A quantum dot of 23 unit cubes in two layers

Layer 1:
· A B C ·
D E F G H
I J K L ·

Layer 2:
· M N O ·
P Q R S ·
T U V W ·

Layers are stacked along z, with x to the right and y up the page. Bound the lowest eigenvalue λ of the continuum −∇² in the union of A to W, with ψ = 0 on its surface. Then bound the probabilities of some well-occupied cubes.

Bounds, including those on probabilities, are rounded outwards (lower ones down, upper ones up). Gaps and the probabilities' ranges come from the printed bounds.

Enlarging the dot lowers λ, so the enclosing 5×3×2 box gives λ ≥ π²(1/25 + 1/9 + 1/4) ≥ 3.958. The ball of the same volume 23, with a radius just under 1.7642, lies lower too (Faber–Krahn), so λ ≥ π²/1.7642² ≥ 3.171. Along a wall-to-wall chord of length ℓ, the kinetic energy is at least π²/ℓ² per unit probability. Summed over the axis-parallel chords through a point, 1/ℓ² is 1/25 + 1/9 + 1/4 = 361/900 in E, F and G; 1/16 + 1/9 + 1/4 = 61/144 in J, K, L, Q, R, S, U, V and W; 1/9 + 1/9 + 1/4 = 17/36 in A, B, C, M, N and O; 1/25 + 1/4 + 1/4 = 27/50 in D; 1/16 + 1/4 + 1/4 = 9/16 in I, P and T; 1/25 + 1 + 1 = 51/25 in H. So λ ≥ 361π²/900 ≥ 3.958.

A plane section, which costs at least its own lowest level (certified separately), can replace two of the chords. Each cube then pays for its section and for the chord normal to it.

normal | sections and their lower bounds | a cheapest cube | λ ≥
x | AEJMQU, BFKNRV, CGLOSW 3.56; DIPT 4.93; H 19.73 | E: 3.56 + π²/25 | 3.95
y | DEFGHPQRS 3.05; IJKLTUVW 3.08; ABCMNO 3.56 | E: 3.05 + π²/9 | 4.14
z | ABCDEFGHIJKL 1.88; MNOPQRSTUVW 1.94 | A: 1.88 + π²/4 | 4.34

The inscribed 3×3×2 box ABCEFGJKLMNOQRSUVW gives λ ≤ 17π²/36 ≤ 4.661. A better trial state mixes the normalized ground states of two boxes, each extended by zero: u₁ on ABCEFGJKLMNOQRSUVW (3×3×2, level 4.661) and u₂ on DEFGIJKLPQRSTUVW (4×2×2, level 5.552). Where they overlap, (∫uᵢuⱼ, ∫∇uᵢ·∇uⱼ) is (0.722, 3.02) for u₁u₂. These are rounded to the safe side, and ψ = 10u₁ + 3u₂ has ∫ψ² ≥ 152.32 and ∫|∇ψ|² ≤ 697.268, so λ ≤ 4.578.

Hersch's method gives each shared face its own number p, and adds p∫ψ² over that face to the energy on one side and −p∫ψ² on the other, which changes nothing in total. Each cube then separates into intervals with these Robin coefficients at their ends (∞ at walls), and λ is at least the lowest cube's level. The table gives each interval's two coefficients and its ground state, with rounded constants and coordinates measured within the cube, and adds up the exact levels, each rounded down.

cube | x ends: ground state | y | z | level ≥
A | (∞, −0.27): sin(1.38x) | (−1, ∞): (1−y) | (∞, −0.01): sin(1.56z) | 1.896 + 2.447 = 4.343
B | (0.27, 0.62): cos(0.897x − 0.29) | (−0.61, ∞): sin(1.04(1−y)) | (∞, 0): sin(πz/2) | 0.804 + 1.082 + 2.467 = 4.353
C | (−0.62, ∞): sin(1.03(1−x)) | (−0.74, ∞): sin(0.861(1−y)) | (∞, 0.04): sin(1.60z) | 1.057 + 0.740 + 2.546 = 4.343
D | (∞, −1.42): sinh(1.17x) | (0.44, ∞): sin(1.81(1−y)) | (∞, 0): sin(πz/2) | −1.371 + 3.273 + 2.467 = 4.369
E | (1.42, −0.23): sin(0.781x + 0.50) | (0.47, 1): cos(1.12y − 0.40) | (∞, 0): sin(πz/2) | 0.610 + 1.262 + 2.467 = 4.339
F | (0.23, 0.67): cos(0.895x − 0.25) | (0.57, 0.61): cos(1.04y − 0.50) | (∞, 0): sin(πz/2) | 0.800 + 1.072 + 2.467 = 4.339
G | (−0.67, 3.92): sin(0.544(1−x) + 0.14) | (0.74, 0.74): cos(1.15y − 0.57) | (∞, 0.14): sin(1.66z) | 0.296 + 1.314 + 2.739 = 4.349
H | (−3.92, ∞): sinh(3.92(1−x)) | (∞, ∞): sin(πy) | (∞, ∞): sin(πz) | −15.343 + 9.869 + 9.869 = 4.395
I | (∞, −0.88): sin(0.593x) | (∞, −0.44): sin(1.23y) | (∞, 0.01): sin(1.58z) | 0.351 + 1.503 + 2.487 = 4.341
J | (0.88, −0.16): cos(0.681x − 0.91) | (∞, −0.47): sin(1.20y) | (∞, −0.01): sin(1.56z) | 0.464 + 1.431 + 2.447 = 4.342
K | (0.16, 0.62): cos(0.831x − 0.19) | (∞, −0.57): sin(1.09y) | (∞, 0): sin(πz/2) | 0.690 + 1.184 + 2.467 = 4.341
L | (−0.62, ∞): sin(1.03(1−x)) | (∞, −0.74): sin(0.861y) | (∞, 0.04): sin(1.60z) | 1.057 + 0.740 + 2.546 = 4.343
M | (∞, −0.27): sin(1.38x) | (−1.01, ∞): sinh(0.173(1−y)) | (0.01, ∞): sin(1.58(1−z)) | 1.896 − 0.031 + 2.487 = 4.352
N | (0.27, 0.65): cos(0.909x − 0.29) | (−0.62, ∞): sin(1.03(1−y)) | (0, ∞): cos(πz/2) | 0.826 + 1.057 + 2.467 = 4.350
O | (−0.65, ∞): sin(0.990(1−x)) | (−0.65, ∞): sin(0.990(1−y)) | (−0.04, ∞): sin(1.54(1−z)) | 0.979 + 0.979 + 2.386 = 4.344
P | (∞, −1.42): sinh(1.17x) | (0.44, ∞): sin(1.81(1−y)) | (0, ∞): cos(πz/2) | −1.371 + 3.273 + 2.467 = 4.369
Q | (1.42, −0.24): sin(0.772x + 0.50) | (0.48, 1.01): cos(1.13y − 0.40) | (0, ∞): cos(πz/2) | 0.595 + 1.278 + 2.467 = 4.340
R | (0.24, 0.64): cos(0.888x − 0.26) | (0.58, 0.62): cos(1.04y − 0.51) | (0, ∞): cos(πz/2) | 0.788 + 1.088 + 2.467 = 4.343
S | (−0.64, ∞): sin(1.00(1−x)) | (0.64, 0.65): cos(1.08y − 0.54) | (−0.14, ∞): sin(1.48(1−z)) | 1.005 + 1.162 + 2.179 = 4.346
T | (∞, −0.86): sin(0.639x) | (∞, −0.44): sin(1.23y) | (−0.01, ∞): sin(1.56(1−z)) | 0.408 + 1.503 + 2.447 = 4.358
U | (0.86, −0.16): cos(0.673x − 0.91) | (∞, −0.48): sin(1.19y) | (0.01, ∞): sin(1.58(1−z)) | 0.453 + 1.407 + 2.487 = 4.347
V | (0.16, 0.66): cos(0.848x − 0.19) | (∞, −0.58): sin(1.08y) | (0, ∞): cos(πz/2) | 0.718 + 1.159 + 2.467 = 4.344
W | (−0.66, ∞): sin(0.976(1−x)) | (∞, −0.64): sin(1.00y) | (−0.04, ∞): sin(1.54(1−z)) | 0.953 + 1.005 + 2.386 = 4.344

Hence λ ≥ 4.339, set by E and F, which falls short of the planes' 4.34 only by rounding. Subdividing tightens this. Each row below uses the optimal p on its grid for the lower bound, and Rayleigh–Ritz with piecewise triquadratic functions for the upper one. Graded parts grow as 1:3:5 from both ends.

parts per side | numbers p | functions | lower | upper | gap/upper | time
1 | 42 | 95 | 4.345 | 4.434 | 2.0% | 10 ms
2 equal | 444 | 1079 | 4.368 | 4.407 | 0.88% | 80 ms
4 equal | 3984 | 10127 | 4.384 | 4.402 | 0.41% | 1.8 s
4 graded | 3984 | 10127 | 4.388 | 4.401 | 0.30% | 1.7 s
6 graded | 13932 | 35975 | 4.3937 | 4.4001 | 0.15% | 19 s

Add a potential ±v where the ground state has probability P. As a trial state it gives λ(±v) ≤ λ ± vP, so with λ ≤ 4.4001, Hersch's lower bounds on λ(+v) and λ(−v) confine P.

place | v | λ(+v) ≥ | λ(−v) ≥ | proved range of P | best trial state
F | 1 | 4.5345 | 4.2219 | 13.4% to 17.9% | 15.7%
R | 1 | 4.5341 | 4.2224 | 13.4% to 17.8% | 15.7%
E | 1 | 4.4763 | 4.2822 | 7.6% to 11.8% | 9.5%